6-state clock chain, with J₁ and J₂

An infinite chain has angles φ that are multiples of 60°. The energy is the sum over i of w = J₁·2cos(φᵢ − φᵢ₋₁) + J₂·2cos(φᵢ − φᵢ₋₂). Bound the least energy per site, E₀, over all sequences, for (J₁, J₂) = (5, 6), (5, 1) and (4, 3).

Only the turns φᵢ − φᵢ₋₁ matter. Write each as a digit, in units of 60°. A sequence is a walk v → v′ on 6 states, the last symbol, and w(x) is the cost of appending x. For any function u, u(v′) − u(v) telescopes, so E₀ ≥ min [w + u(v′) − u(v)] over all steps. Any cycle's mean cost is an upper bound, and the best u reaches the minimum mean cycle.

For (5, 6), no step is cheaper than appending 3 to 0, so E₀ ≥ −10 − 12 = −22. Let fₖ(v) = min [w + fₖ₋₁(v′)], with f₀ = 0, be the least cost of k steps from v.

v | w(0) | w(1) | w(2) | w(3) | w(4) | w(5) | f₁ | f₂ | f₃ | f₄
0 | 22 | 11 | −11 | −22 | −11 | 11 | −22 | −24 | −46 | −51
1 | 16 | −1 | −17 | −16 | 1 | 17 | −17 | −28 | −41 | −52
2 | 4 | −7 | −11 | −4 | 7 | 11 | −11 | −24 | −35 | −48
3 | −2 | −1 | 1 | 2 | 1 | −1 | −2 | −24 | −29 | −48
4 | 4 | 11 | 7 | −4 | −11 | −7 | −11 | −24 | −35 | −48
5 | 16 | 17 | 1 | −16 | −17 | −1 | −17 | −28 | −41 | −52

Cutting the walk into free pieces of k steps gives E₀ ≥ min fₖ/k = −22, −14, −46/3, −13. Karp's algorithm finds the cycle (03), which gives E₀ ≤ −12, leaving gaps of 29%, 5.9%, 9.8%, 2.9%. Gaps are relative to the full range of the energy per site, from the minimum to the maximum mean cycle, 34. Take u = min [fₖ + 12k] over k = 0 to 4. Then no excess Δ = w + u(v′) − u(v) + 12 is negative:

v | u | Δ(0) | Δ(1) | Δ(2) | Δ(3) | Δ(4) | Δ(5)
0 | −10 | 34 | 28 | 11 | 0 | 11 | 28
1 | −5 | 23 | 11 | 0 | 1 | 18 | 29
2 | 0 | 6 | 0 | 1 | 8 | 19 | 18
3 | 0 | 0 | 6 | 13 | 14 | 13 | 6
4 | 0 | 6 | 18 | 19 | 8 | 1 | 0
5 | −5 | 23 | 29 | 18 | 1 | 0 | 11

Δ vanishes along 3 → 0 → 3, which repeats (03), so E₀ = −2J₂ = −12. The only other such cycles, (12) and (45), share no state with it or each other, so there is no residual entropy. Now vary J₁ alone. As E₀ is concave, certificates at the crossings and limits (not shown) prove the whole table.

a ground state | E₀ | range
(0) | 12 + 2J₁ | J₁ ≤ −18
(1) | J₁ − 6 | −18 ≤ J₁ ≤ −6
(03) | −12 | −6 ≤ J₁ ≤ 6
(2) | −6 − J₁ | 6 ≤ J₁ ≤ 18
(3) | 12 − 2J₁ | J₁ ≥ 18

For (5, 1), no step is cheaper than appending 3 to 0, so E₀ ≥ −10 − 2 = −12.

v | w(0) | w(1) | w(2) | w(3) | w(4) | w(5) | f₁ | f₂ | f₃ | f₄
0 | 12 | 6 | −6 | −12 | −6 | 6 | −12 | −20 | −28 | −36
1 | 11 | 4 | −7 | −11 | −4 | 7 | −11 | −19 | −27 | −35
2 | 9 | 3 | −6 | −9 | −3 | 6 | −9 | −17 | −25 | −33
3 | 8 | 4 | −4 | −8 | −4 | 4 | −8 | −16 | −24 | −32
4 | 9 | 6 | −3 | −9 | −6 | 3 | −9 | −17 | −25 | −33
5 | 11 | 7 | −4 | −11 | −7 | 4 | −11 | −19 | −27 | −35

So E₀ ≥ min fₖ/k = −12, −10, −28/3, −9. Karp's algorithm finds the cycle (3), which gives E₀ ≤ −8, leaving gaps of 20%, 10%, 6.7%, 5.0%. Gaps are relative to the full range, 20. Take u = min [fₖ + 8k] over k = 0 to 4. Then no excess Δ = w + u(v′) − u(v) + 8 is negative:

v | u | Δ(0) | Δ(1) | Δ(2) | Δ(3) | Δ(4) | Δ(5)
0 | −4 | 20 | 15 | 5 | 0 | 5 | 15
1 | −3 | 18 | 12 | 3 | 0 | 6 | 15
2 | −1 | 14 | 9 | 2 | 0 | 5 | 12
3 | 0 | 12 | 9 | 3 | 0 | 3 | 9
4 | −1 | 14 | 12 | 5 | 0 | 2 | 9
5 | −3 | 18 | 15 | 6 | 0 | 3 | 12

Δ vanishes along 3 → 3, which repeats (3), so E₀ = 2J₂ − 2J₁ = −8. No other cycle ties. A cheapest fault, …(3) 23 (3)…, pays 3 on 3 → 2. Now vary J₁ alone.

a ground state | E₀ | range
(0) | 2 + 2J₁ | J₁ ≤ −3
(1) | J₁ − 1 | −3 ≤ J₁ ≤ −1
(03) | −2 | −1 ≤ J₁ ≤ 1
(2) | −1 − J₁ | 1 ≤ J₁ ≤ 3
(3) | 2 − 2J₁ | J₁ ≥ 3

For (4, 3), no step is cheaper than appending 3 to 0, so E₀ ≥ −8 − 6 = −14.

v | w(0) | w(1) | w(2) | w(3) | w(4) | w(5) | f₁ | f₂ | f₃ | f₄
0 | 14 | 7 | −7 | −14 | −7 | 7 | −14 | −16 | −26 | −30
1 | 11 | 1 | −10 | −11 | −1 | 10 | −11 | −17 | −24 | −31
2 | 5 | −2 | −7 | −5 | 2 | 7 | −7 | −14 | −21 | −28
3 | 2 | 1 | −1 | −2 | −1 | 1 | −2 | −12 | −16 | −24
4 | 5 | 7 | 2 | −5 | −7 | −2 | −7 | −14 | −21 | −28
5 | 11 | 10 | −1 | −11 | −10 | 1 | −11 | −17 | −24 | −31

So E₀ ≥ min fₖ/k = −14, −17/2, −26/3, −31/4. Karp's algorithm finds the cycle (2), which gives E₀ ≤ −7, leaving gaps of 33%, 7.1%, 7.9%, 3.6%. Gaps are relative to the full range, 21. Take u = min [fₖ + 7k] over k = 0 to 4. Then no excess Δ = w + u(v′) − u(v) + 7 is negative:

v | u | Δ(0) | Δ(1) | Δ(2) | Δ(3) | Δ(4) | Δ(5)
0 | −7 | 21 | 17 | 7 | 0 | 7 | 17
1 | −4 | 15 | 8 | 1 | 0 | 10 | 17
2 | 0 | 5 | 1 | 0 | 2 | 9 | 10
3 | 0 | 2 | 4 | 6 | 5 | 6 | 4
4 | 0 | 5 | 10 | 9 | 2 | 0 | 1
5 | −4 | 15 | 17 | 10 | 0 | 1 | 8

Δ vanishes along 2 → 2, which repeats (2), so E₀ = −J₁ − J₂ = −7. The only other such cycle, (4), shares no state with it, so there is no residual entropy. Now vary J₁ alone.

a ground state | E₀ | range
(0) | 6 + 2J₁ | J₁ ≤ −9
(1) | J₁ − 3 | −9 ≤ J₁ ≤ −3
(03) | −6 | −3 ≤ J₁ ≤ 3
(2) | −3 − J₁ | 3 ≤ J₁ ≤ 9
(3) | 6 − 2J₁ | J₁ ≥ 9